Anisotropic chiral two-photon Rabi model with a Kerr term: which of two sectors lies lower

A doublet (σz = ±1, σ₊ = σ₋† = |↑⟩⟨↓|) couples to untruncated oscillators a and b. In units of a's quantum,
H = a†a + 0.75b†b + σz + 0.02a†²a² + 0.6(a²σ₊ + a†²σ₋) + 0.4(b†²σ₊ + b²σ₋).
E₁ is the lowest energy among the states that H connects to |0,1,↓⟩ (no quanta in a, one in b), and E₂ the same for |1,0,↑⟩. Enclose E₂ − E₁.

Bounds are rounded outwards (lower ones down, upper ones up), and pivots are rounded down. Gaps come from the printed numbers.

First sector. a²σ₊ annihilates |0,1,↓⟩, and b†²σ₊ and a†²σ₋ alternately generate |0,1,↓⟩, |0,3,↑⟩, |2,3,↓⟩, |2,5,↑⟩, |4,5,↓⟩, …. In this chain d(n) = ⟨n|H|n⟩ and β(n) = ⟨n−1|H|n⟩², counting sites from 0.
|2j,2j+1,↓⟩: d(2j) = 2j + 0.75(2j+1) − 1 + 0.02(2j)(2j−1) = 0.08j² + 3.46j − 0.25, β(2j) = 0.36(2j)(2j−1).
|2j,2j+3,↑⟩: d(2j+1) = 2j + 0.75(2j+3) + 1 + 0.02(2j)(2j−1) = 0.08j² + 3.46j + 3.25, β(2j+1) = 0.16(2j+3)(2j+2).
Thus d = −0.25, 3.25, 3.29, 6.79, 6.99, 10.49, 10.85, 14.35, … and β = 0, 0.96, 0.72, 3.2, 4.32, 6.72, 10.8, 11.52, ….

Second sector. b²σ₋ annihilates |1,0,↑⟩, and a†²σ₋ and b†²σ₊ alternately generate |1,0,↑⟩, |3,0,↓⟩, |3,2,↑⟩, |5,2,↓⟩, |5,4,↑⟩, ….
|2j+1,2j,↑⟩: d(2j) = (2j+1) + 0.75(2j) + 1 + 0.02(2j+1)(2j) = 0.08j² + 3.54j + 2, β(2j) = 0.16(2j)(2j−1).
|2j+3,2j,↓⟩: d(2j+1) = (2j+3) + 0.75(2j) − 1 + 0.02(2j+3)(2j+2) = 0.08j² + 3.7j + 2.12, β(2j+1) = 0.36(2j+3)(2j+2).
Thus d = 2, 2.12, 5.62, 5.9, 9.4, 9.84, 13.34, 13.94, … and β = 0, 2.16, 0.32, 7.2, 1.92, 15.12, 4.8, 25.92, ….

In the first sector, ψ = (50, −14, 3, −1) has Σψ² = 2706 and Σdψ² = −625 + 637 + 29.61 + 6.79 = 48.4, and the links subtract 2(700√0.96 + 42√0.72 + 3√3.2) ≥ 1453.7, so ⟨H⟩ ≤ (48.4 − 1453.7)/2706 ≤ −0.519. For any weight q > 0, a link can lower the energy by at most qψ(n)² + (β/q)ψ(n−1)², by a completed square. So H ≥ diag R, with R(n) = d(n) − q(n) − β(n+1)/q(n+1) and q(0) = 0. In the second sector, q(2j) = 1.6(2j) and q(2j+1) = 2j+3 give
R(2j) = 0.08j² + 3.54j + 2 − 1.6(2j) − 0.36(2j+2) = 0.08j² − 0.38j + 1.28,
R(2j+1) = 0.08j² + 3.7j + 2.12 − (2j+3) − 0.1(2j+1) = 0.08j² + 1.5j − 0.98.
Beyond site 3, R(n) ≥ R(4) = 0.84 ≥ x = 0.545, so there the pivots of H − x, eliminated inwards by p(n) = d(n) − x − β(n+1)/p(n+1), are at least q(n). From q(4) = 6.4, rounding down:
p(3): 5.355 − 1.92/6.4 → 5.055
p(2): 5.075 − 7.2/5.055 → 3.65
p(1): 1.575 − 0.32/3.65 → 1.487
p(0): 1.455 − 2.16/1.487 → 0.002
All are positive, so E₂ ≥ 0.545 > −0.519 ≥ E₁.

Conversely, for E₂, ψ = (50, −49, 8, −4) has Σψ² = 4981 and Σdψ² = 5000 + 5090.12 + 359.68 + 94.4 = 10544.2, and the links subtract 2(2450√2.16 + 392√0.32 + 32√7.2) ≥ 7816.7, so ⟨H⟩ ≤ (10544.2 − 7816.7)/4981 ≤ 0.548. For E₁, q(2j) = 1.25(2j) and q(2j+1) = 1.25(2j+3) give
R(2j) = 0.08j² + 3.46j − 0.25 − 1.25(2j) − 0.128(2j+2) = 0.08j² + 0.704j − 0.506,
R(2j+1) = 0.08j² + 3.46j + 3.25 − 1.25(2j+3) − 0.288(2j+1) = 0.08j² + 0.384j − 0.788.
Beyond site 3, R(n) ≥ R(5) = 0.3 ≥ x = −0.522, and from q(4) = 5:
p(3): 7.312 − 4.32/5 → 6.448
p(2): 3.812 − 3.2/6.448 → 3.315
p(1): 3.772 − 0.72/3.315 → 3.554
p(0): 0.272 − 0.96/3.554 → 0.001
Hence 1.064 ≤ E₂ − E₁ ≤ 0.548 + 0.522 = 1.07.

With more digits, and the two gaps' sum relative to the splitting of about 1.07:
last site kept | E₁ | E₂ | both gaps/splitting | decided | time
1 | [−0.526, −0.505] | [0.540, 0.590] | 0.066 | yes | 5 ms
2 | [−0.5203, −0.5182] | [0.546, 0.559] | 0.014 | yes | 6 ms
3 | [−0.52020, −0.51993] | [0.54636, 0.54729] | 0.0011 | yes | 9 ms
4 | [−0.520124, −0.520102] | [0.54641, 0.54664] | 2.4e-4 | yes | 9 ms
5 | [−0.5201217, −0.5201188] | [0.546469, 0.546481] | 1.4e-5 | yes | 10 ms
So 1.066587 ≤ E₂ − E₁ ≤ 1.066603 from the last row, against 2.25 without the coupling. The last row's upper states have ⟨a†a⟩ ≈ 0.00990, ⟨b†b⟩ ≈ 1.15 and ⟨σz⟩ ≈ −0.859, against ⟨a†a⟩ ≈ 2.01, ⟨b†b⟩ ≈ 0.0303 and ⟨σz⟩ ≈ 0.019 (uncertified).

With the couplings scaled by λ:
λ | E₂ − E₁
0.25 | [1.95, 1.96]
0.5 | [1.63, 1.64]
0.75 | [1.33, 1.34]
1 | [1.06, 1.07]
1.25 | [0.818, 0.819]
1.5 | [0.587, 0.588]
2 | [0.165, 0.166]